Certifying the spin gap of a C₁₂H₁₀ dianion with one square and one pentagon in the Pariser–Parr–Pople model

The neutral parent is C₁₂H₁₀, with the SMILES [CH2]C(=C)C1=C([CH2])C2=C(C=C2)C1=C. Its 12 carbons, numbered in that order, have one π orbital each, and the 13 bonds are 1–2–3, 4–5–6, 7–8–9–10, 11–12, 2–4, 4–11, 5–7, 7–10 and 8–11. The Hamiltonian is H = −t Σ hᵢⱼ + U Σ nᵢ↑nᵢ↓ + Σ Vᵢⱼ(nᵢ − 1)(nⱼ − 1), where hᵢⱼ = Σσ (c†ᵢσ cⱼσ + h.c.) hops along a bond. Here t = 2.4 eV and U = 11.26 eV. The geometry is idealized as flat, with bonds of 1.4 Å, regular rings, radial bonds from the rings and 120° angles in the chains; 1–2–4–5 is trans. The last sum has each pair of atoms once. At r Å apart, Vᵢⱼ is Ohno's form U/√(1 + (Ur/14.4)²) rounded to 0.01 eV, which at the shortest distances gives 7.59 eV at 1.40 Å, 6.11 eV at 1.98 Å and 5.54 eV at 2.265 Å.

For 14 π electrons in this finite lattice model, E(S) is the lowest energy with total spin S. Which spin lies lowest, and by how much?

Bounds are rounded outwards (lower ones down, upper ones up). Gaps and ratios come from the rounded numbers.

The Hückel levels are −6.091, −4.404, −3.127, −2.891, 0 (four times), 2.400, 3.303, 5.283 and 5.527 eV, so 14 free electrons leave an open shell, with six in the four orbitals at 0 eV. The table has the first four of the six possible spins.

S | multiplets | free electrons | E(S) ≤ (Lanczos vector)
0 | 169,884 | −33.03 | −1.369
1 | 283,140 | −33.03 | −1.489
2 | 141,570 | −30.63 | 0.013
3 | 30,030 | −27.32 | 2.557

The trial states suggest Δ = E(0) − E(1) ≈ 0.120 eV, but a positive lower bound on Δ needs a lower bound on E(0) above −1.489 eV. We minimize ⟨H⟩ over moments for which ⟨A†B⟩ is a positive semidefinite matrix, and verify the dual solution in interval arithmetic. The sector enters as ⟨A†Z⟩ = 0 for Z = Σnᵢ − 14 and the total Sᶻ − S and S⁺, which annihilate a multiplet's top state. Moments are averaged over the symmetry (1↔3, 5↔11, 6↔12, 7↔8, 9↔10). Rung 0 draws A and B from 1, cᵢσ, nᵢ, nᵢ↑nᵢ↓, cᵢ↑cᵢ↓ and the spins Sᵢ, and each later rung adds a family, all together with adjoints, spin-rotated images and i ↔ j.

rung | added | moments | seconds | E(0) ≥ | E(1) ≥ | Δ ≥ | Δ ≤
0 | – | 261 and 474 | 0.6 | −9.264 | −9.251 | −7.775 | 7.882
1 | nᵢ↓cᵢ↑ on the 12 atoms | 364 and 680 | 0.8 | −7.152 | −6.486 | −5.663 | 5.117
2 | c†ᵢσ cⱼσ′ and cᵢσ cⱼσ′ on the 13 bonds | 845 and 1952 | 8.7 | −4.626 | −4.005 | −3.137 | 2.636
3 | Sᶻᵢcⱼ↑ + S⁻ᵢcⱼ↓ on the 13 bonds | 1226 and 2714 | 17 | −3.743 | −3.405 | −2.254 | 2.036
4 | nᵢcⱼ↑ on the 13 bonds | 1845 and 3974 | 49 | −3.231 | −2.937 | −1.742 | 1.568

No rung proves Δ > 0: the last leaves 1.862 eV between the bounds on E(0), which is 16 times the expected gap. The differences of each rung's two lower bounds, −0.666, −0.621, −0.338 and −0.294 eV from rung 1 on, are only estimates, and rungs 1, 2, 3 and 4 have the sign opposite to the trial states'.

Fixing Sᶻ = 0 alone could never prove this order, since the triplet has such a component too. At rung 2 the bound with no condition on the spin is −4.662 eV, against −4.626 eV for S = 0.

Some uncertified moments at rung 4, beside the symmetry-averaged trial states', are:

moment | S = 0, optimum | S = 0, trial | S = 1, optimum | S = 1, trial
⟨Sᶻ₁⟩ | 0.000 | 0.000 | 0.134 | 0.041
⟨Sᶻ₂⟩ | 0.000 | 0.000 | −0.015 | −0.012
⟨Sᶻ₄⟩ | 0.000 | 0.000 | 0.160 | 0.221
⟨Sᶻ₅⟩ | 0.000 | 0.000 | −0.005 | −0.043
⟨Sᶻ₆⟩ | 0.000 | 0.000 | 0.104 | 0.194
⟨Sᶻ₇⟩ | 0.000 | 0.000 | 0.096 | 0.131
⟨Sᶻ₉⟩ | 0.000 | 0.000 | 0.099 | 0.073
⟨h₁₂⟩ | 1.213 | 1.218 | 1.204 | 1.247
⟨h₂₄⟩ | 0.805 | 0.789 | 0.816 | 0.740
⟨h₄₅⟩ | 0.927 | 0.937 | 0.925 | 0.896
⟨h₅₆⟩ | 1.317 | 1.338 | 1.276 | 1.321
⟨h₅₇⟩ | 0.926 | 0.825 | 0.941 | 0.894
⟨h₇₈⟩ | 0.805 | 0.493 | 0.785 | 0.454
⟨h₇,₁₀⟩ | 0.938 | 1.253 | 0.940 | 1.227
⟨h₉,₁₀⟩ | 1.002 | 0.696 | 0.995 | 0.779
electrons per orbital at −3.127 | 1.970 | 1.962 | 1.968 | 1.954
electrons per orbital at −2.891 | 1.976 | 1.954 | 1.970 | 1.958
electrons per orbital at 0.000 | 1.447 | 1.450 | 1.435 | 1.460
electrons per orbital at 2.400 | 0.129 | 0.173 | 0.193 | 0.159

For the plain Hubbard model on the same graph, in units of t, the first rungs give these lower bounds on Δ.

model | E(1) ≤ | E(0) ≤ | difference | rung 1 | rung 2
Hubbard, U = 1t | −10.022 | −10.011 | 0.011 | −0.534 | −0.463
Hubbard, U = 2t | −6.645 | −6.648 | −0.003 | −0.958 | −0.879
Hubbard, U = 4t | −0.761 | −0.791 | −0.030 | −1.637 | −1.446